Is the CCSD density matrix that of any state? HSF with F–S–H at 150°, (8e, 6o)

The model geometry is Cs, with these bond lengths in Å: S–F 1.64; S–H 1.36. Angle: H–S–F 96°. From there the angle F–S–H is set to 150°. H is the Coulomb Hamiltonian of 8 electrons in the 6 natural orbitals of a ¹A′ CASSCF/cc-pVDZ solution, with 9 inner orbitals (7 a′, 2 a″) kept full. This finite model is defined by its integrals in double precision, and its lower bounds say nothing about the continuum.

Orbitals (Cs labels; main atomic weights; outer means beyond the valence shells):
1 (a″): π*(S–F); F 2p 56%, S 3p 44%
2 (a′): mainly s; F 2s 66%, S 3s 22%
3 (a′): F 2p
4 (a′): σ(S–F); F 2p 70%, S 3p 28%
5 (a′): σ*(S–F); S 3p 51%, F 2p 24%, non-valence 13%
6 (a′): outer F p

The determinant Φ with occupations |222200⟩ lies at −497.4034 hartree. E is H's lowest singlet eigenvalue, in millihartree (mEh) from there, and −E will be called the correlation energy. Which positivity conditions do the CCSD moments break, and does that take the CCSD energy below E?

Energy bounds are rounded outwards (lower ones down, upper ones up), and the Hartree–Fock, MP2, CCSD and CCSD(T) energies towards E. The bounds' gaps, and the percentages that follow, come from the printed numbers.

⟨H⟩ is linear in the one- and two-electron density matrices (the moments), so its minimum under conditions that every state obeys is a lower bound, here certified in interval arithmetic. The minimizing moments are called the optimum. With annihilators a, occupations n = a†a and their total N, ⟨B†B⟩ ≥ 0 for any linear combination B of monomials aa (D), a†a† (Q) or a†a (G). For aaa (T1) or a†aa (T2), the three-electron terms cancel in ⟨B†B + BB†⟩ ≥ 0. The moments are spin-invariant, and obey the sum rules ⟨X(N − 8)⟩ = ⟨XS_z⟩ = 0 for X = 1 or a†a.

Full CI (65 ¹A′ functions) gives a state Ψ with the leading weights |222200⟩ 0.969, |222020⟩ 0.018, |221111⟩ 0.0085, |220202⟩ 0.0031, |202220⟩ 0.00038, |022220⟩ 0.00033. Ψ proves E ≤ −66.242 and is numerically exact, so a lower bound's gap to that is its own slack. MP2, CCSD (iterated from the CISD amplitudes) and CCSD(T) are floating-point values for the same H, on the restricted Hartree–Fock solution that Φ relaxes to. Its HOMO–LUMO gap is 0.84 hartree. In mEh from Φ, it lies at −0.220, MP2 at −56.376, CCSD at −65.881 and CCSD(T) at −66.092.

The CCSD moments are symmetrized matrix elements between its left (Λ) and right states. They obey the sum rules and give its energy, but since the two states differ, squares need not be positive. Like the optima, they are uncertified. In this selection, n with no arrow counts both spins, and S is an orbital's spin.
rounded mean of | Ψ | CCSD | DQG+T1+T2 | DQG
n₁, n₂ | 1.999 | 1.999 | 1.999 | 1.999
n₃ | 1.984 | 1.985 | 1.984 | 1.984
n₄ | 1.955 | 1.956 | 1.955 | 1.953
n₅ | 0.046 | 0.046 | 0.046 | 0.049
n₆ | 0.015 | 0.015 | 0.015 | 0.016
a†₅↑a†₅↓a₄↓a₄↑ | −0.132 | −0.132 | −0.132 | −0.136
a†₆↑a†₆↓a₃↓a₃↑ | −0.056 | −0.056 | −0.056 | −0.061
a†₅↑a†₅↓a₂↓a₂↑ | −0.019 | −0.019 | −0.019 | −0.020
S₃·S₆ | −0.006 | −0.006 | −0.006 | −0.006

An eigenvalue is the least value of a condition's mean square over B with coefficients of norm 1. For the CCSD moments:
condition | eigenvalue | its operator B
D | −0.00003 | 0.98 a₆↓a₆↑ − 0.20 a₅↓a₅↑ + …
Q | −0.00004 | 0.74 a†₄↑a†₄↓ − 0.67 a†₃↑a†₃↓ + …
G | −0.00004 | 0.60 a†₃↑a₆↑ − 0.60 a†₃↓a₆↓ + 0.38 a†₄↑a₅↑ − 0.38 a†₄↓a₅↓ + …
T1 | −0.00003 | 0.71 a₆↑a₅↓a₂↑ − 0.70 a₆↓a₅↑a₂↑ + …
T2 | −0.00009 | 0.48 n₅↓a₅↑ − 0.43 a†₃↑a₆↑a₄↑ − 0.34 a†₃↓a₆↓a₄↑ − 0.29 n₄↓a₅↑ + 0.27 n₆↑a₅↑ + …

CCSD violates D, for example on orbitals 3 [F 2p], 4 [σ(S–F)], 5 [σ*(S–F)] and 6 [outer F p]. Take B₁ = a₄↑a₃↑ and B₂ = a₆↑a₅↑.
rounded mean of | Ψ | CCSD
B₁†B₁ = n₃↑n₄↑ | 0.971733 | 0.971931
B₂†B₂ = n₅↑n₆↑ | 0.001804 | 0.001550
B₁†B₂ = a†₃↑a†₄↑a₆↑a₅↑ | −0.039601 | −0.038958
In the last column the cross term's size exceeds the Cauchy–Schwarz limit √(0.971931×0.001550) = 0.038814. For B = B₁ + 24B₂, ⟨B†B⟩ = 0.971931 + 576×0.001550 − 48×0.038958 = −0.005253, against 0.109989 in Ψ.

CCSD violates Q, for example on orbitals 3 [F 2p], 4 [σ(S–F)] and 5 [σ*(S–F)]. Take B₁ = a†₅↑a†₅↓, B₂ = a†₄↑a†₄↓ and B₃ = a†₃↑a†₃↓.
rounded mean of | Ψ | CCSD
B₁†B₁ = (1−n₅↑)(1−n₅↓) = 1 − n₅↑ − n₅↓ + n₅↑n₅↓ | 0.972498 | 0.972781
B₂†B₂ = (1−n₄↑)(1−n₄↓) = 1 − n₄↑ − n₄↓ + n₄↑n₄↓ | 0.018008 | 0.017850
B₃†B₃ = (1−n₃↑)(1−n₃↓) = 1 − n₃↑ − n₃↓ + n₃↑n₃↓ | 0.003531 | 0.003374
B₁†B₂ = a₅↓a₅↑a†₄↑a†₄↓ = a†₄↑a†₄↓a₅↓a₅↑ | −0.131929 | −0.131748
B₁†B₃ = a₅↓a₅↑a†₃↑a†₃↓ = a†₃↑a†₃↓a₅↓a₅↑ | −0.015972 | −0.016048
B₂†B₃ = a₄↓a₄↑a†₃↑a†₃↓ = a†₃↑a†₃↓a₄↓a₄↑ | 0.002487 | 0.002517
For B = 2B₁ + 15B₂ − 2B₃, the last column gives ⟨B†B⟩ = 4×0.972781 + 225×0.017850 + 4×0.003374 − 60×0.131748 + 8×0.016048 − 60×0.002517 = −0.006646, against 0.018732 in Ψ.

CCSD violates G, for example on orbitals 3 [F 2p], 4 [σ(S–F)], 5 [σ*(S–F)] and 6 [outer F p]. Take B₁ = a†₅↑a₄↓, B₂ = a†₄↑a₅↓ and B₃ = a†₃↑a₆↓.
rounded mean of | Ψ | CCSD
B₁†B₁ = n₄↓(1−n₅↑) = n₄↓ − n₄↓n₅↑ | 0.972597 | 0.972882
B₂†B₂ = (1−n₄↑)n₅↓ = n₅↓ − n₄↑n₅↓ | 0.018091 | 0.017930
B₃†B₃ = (1−n₃↑)n₆↓ = n₆↓ − n₃↑n₆↓ | 0.003396 | 0.003237
B₁†B₂ = a†₄↓a₅↑a†₄↑a₅↓ = −a†₄↑a†₄↓a₅↓a₅↑ | 0.131929 | 0.131748
B₁†B₃ = a†₄↓a₅↑a†₃↑a₆↓ = −a†₃↑a†₄↓a₆↓a₅↑ | −0.010662 | −0.010730
B₂†B₃ = a†₅↓a₄↑a†₃↑a₆↓ = −a†₃↑a†₅↓a₆↓a₄↑ | −0.002011 | −0.002048
For B = 2B₁ − 15B₂ − 3B₃, the last column gives ⟨B†B⟩ = 4×0.972882 + 225×0.017930 + 9×0.003237 − 60×0.131748 + 12×0.010730 − 90×0.002048 = −0.005529, against 0.022641 in Ψ.

CCSD violates T1, for example on orbitals 2 [mainly s], 3 [F 2p], 4 [σ(S–F)], 5 [σ*(S–F)] and 6 [outer F p]. Take B₁ = a₄↑a₃↑a₂↑ and B₂ = a₆↑a₅↑a₂↑ (braces are anticommutators).
rounded mean of | Ψ | CCSD
{B₁†, B₁} = n₂↑n₃↑n₄↑ + (1−n₂↑)(1−n₃↑)(1−n₄↑) = 1 − n₂↑ − n₃↑ − n₄↑ + n₂↑n₃↑ + n₂↑n₄↑ + n₃↑n₄↑ | 0.971267 | 0.971465
{B₂†, B₂} = n₂↑n₅↑n₆↑ + (1−n₂↑)(1−n₅↑)(1−n₆↑) | 0.001794 | 0.001546
{B₁†, B₂} = [n₂↑ + (1−n₂↑)]a†₃↑a†₄↑a₆↑a₅↑ = a†₃↑a†₄↑a₆↑a₅↑ | −0.039601 | −0.038958
In the last column the cross term's size exceeds the Cauchy–Schwarz limit √(0.971465×0.001546) = 0.038754. For B = B₁ + 24B₂, ⟨B†B + BB†⟩ = 0.971465 + 576×0.001546 − 48×0.038958 = −0.008023, against 0.103763 in Ψ.

CCSD violates T2, for example on orbitals 1 [π*(S–F)], 3 [F 2p], 4 [σ(S–F)], 5 [σ*(S–F)] and 6 [outer F p]. Take B₁ = a†₅↓a₄↑a₁↑, B₂ = a†₄↓a₅↑a₁↑, B₃ = a†₃↓a₆↑a₁↑ and B₄ = a†₁↓a₆↑a₃↑, with {B₁†, B₄} = {B₂†, B₄} = 0.
rounded mean of | Ψ | CCSD
{B₁†, B₁} = n₁↑n₄↑(1−n₅↓) + (1−n₁↑)(1−n₄↑)n₅↓ = n₅↓ + n₁↑n₄↑ − n₁↑n₅↓ − n₄↑n₅↓ | 0.972582 | 0.972866
{B₂†, B₂} = n₁↑(1−n₄↓)n₅↑ + (1−n₁↑)n₄↓(1−n₅↑) | 0.018105 | 0.017945
{B₃†, B₃} = n₁↑(1−n₃↓)n₆↑ + (1−n₁↑)n₃↓(1−n₆↑) | 0.003729 | 0.003572
{B₄†, B₄} = (1−n₁↓)n₃↑n₆↑ + n₁↓(1−n₃↑)(1−n₆↑) | 0.000407 | 0.000414
{B₁†, B₂} = −[n₁↑ + (1−n₁↑)]a†₄↑a†₄↓a₅↓a₅↑ = −a†₄↑a†₄↓a₅↓a₅↑ | 0.131929 | 0.131748
{B₁†, B₃} = −[n₁↑ + (1−n₁↑)]a†₃↓a†₄↑a₆↑a₅↓ = −a†₃↓a†₄↑a₆↑a₅↓ | −0.010662 | −0.010730
{B₂†, B₃} = −[n₁↑ + (1−n₁↑)]a†₃↓a†₅↑a₆↑a₄↓ = −a†₃↓a†₅↑a₆↑a₄↓ | −0.002011 | −0.002048
{B₃†, B₄} = −[n₆↑ + (1−n₆↑)]a†₁↑a†₁↓a₃↓a₃↑ = −a†₁↑a†₁↓a₃↓a₃↑ | −0.000517 | −0.000516
For B = 2B₁ − 15B₂ − 3B₃ − 4B₄, the last column gives ⟨B†B + BB†⟩ = 4×0.972866 + 225×0.017945 + 9×0.003572 + 16×0.000414 − 60×0.131748 + 12×0.010730 − 90×0.002048 − 24×0.000516 = −0.004963, against 0.022832 in Ψ.

The lower bounds L are:
conditions | L | gap over −E | seconds
DQ | −200.355 | 202% | 0.03
DQG | −67.603 | 2.1% | 0.06
DQG+T1 | −67.126 | 1.3% | 0.1
DQG+T1+T2 | −66.266 | 0.036% | 0.5
Each comes with an identity ⟨H⟩ − L = a sum of squares, which holds for any moments that obey the sum rules. Split by condition, the certificates found give, in mEh:
certificate | moments | D | Q | G | T1 | T2 | rounding | ⟨H⟩ − L
DQ | Ψ | 21.397 | 112.714 | – | – | – | 0.002 | 134.113
DQ | CCSD | 21.271 | 113.203 | – | – | – | 0.000 | 134.474
DQG | Ψ | 0.039 | 0.179 | 1.141 | – | – | 0.002 | 1.361
DQG | CCSD | 0.026 | 0.199 | 1.497 | – | – | 0.000 | 1.722
DQG+T1 | Ψ | 0.023 | 0.148 | 0.600 | 0.111 | – | 0.002 | 0.884
DQG+T1 | CCSD | 0.004 | 0.105 | 1.054 | 0.081 | – | 0.001 | 1.245
DQG+T1+T2 | Ψ | 0.000 | 0.001 | 0.000 | 0.000 | 0.022 | 0.001 | 0.024
DQG+T1+T2 | CCSD | 0.000 | 0.004 | 0.000 | 0.000 | 0.381 | 0.000 | 0.385

CCSD is at least 0.361 mEh above E (about 0.54% of −E), although no state has its moments. CCSD(T) is at least 0.150 mEh above E (about 0.23% of −E). MP2 is at least 9.866 mEh above E (about 15% of −E).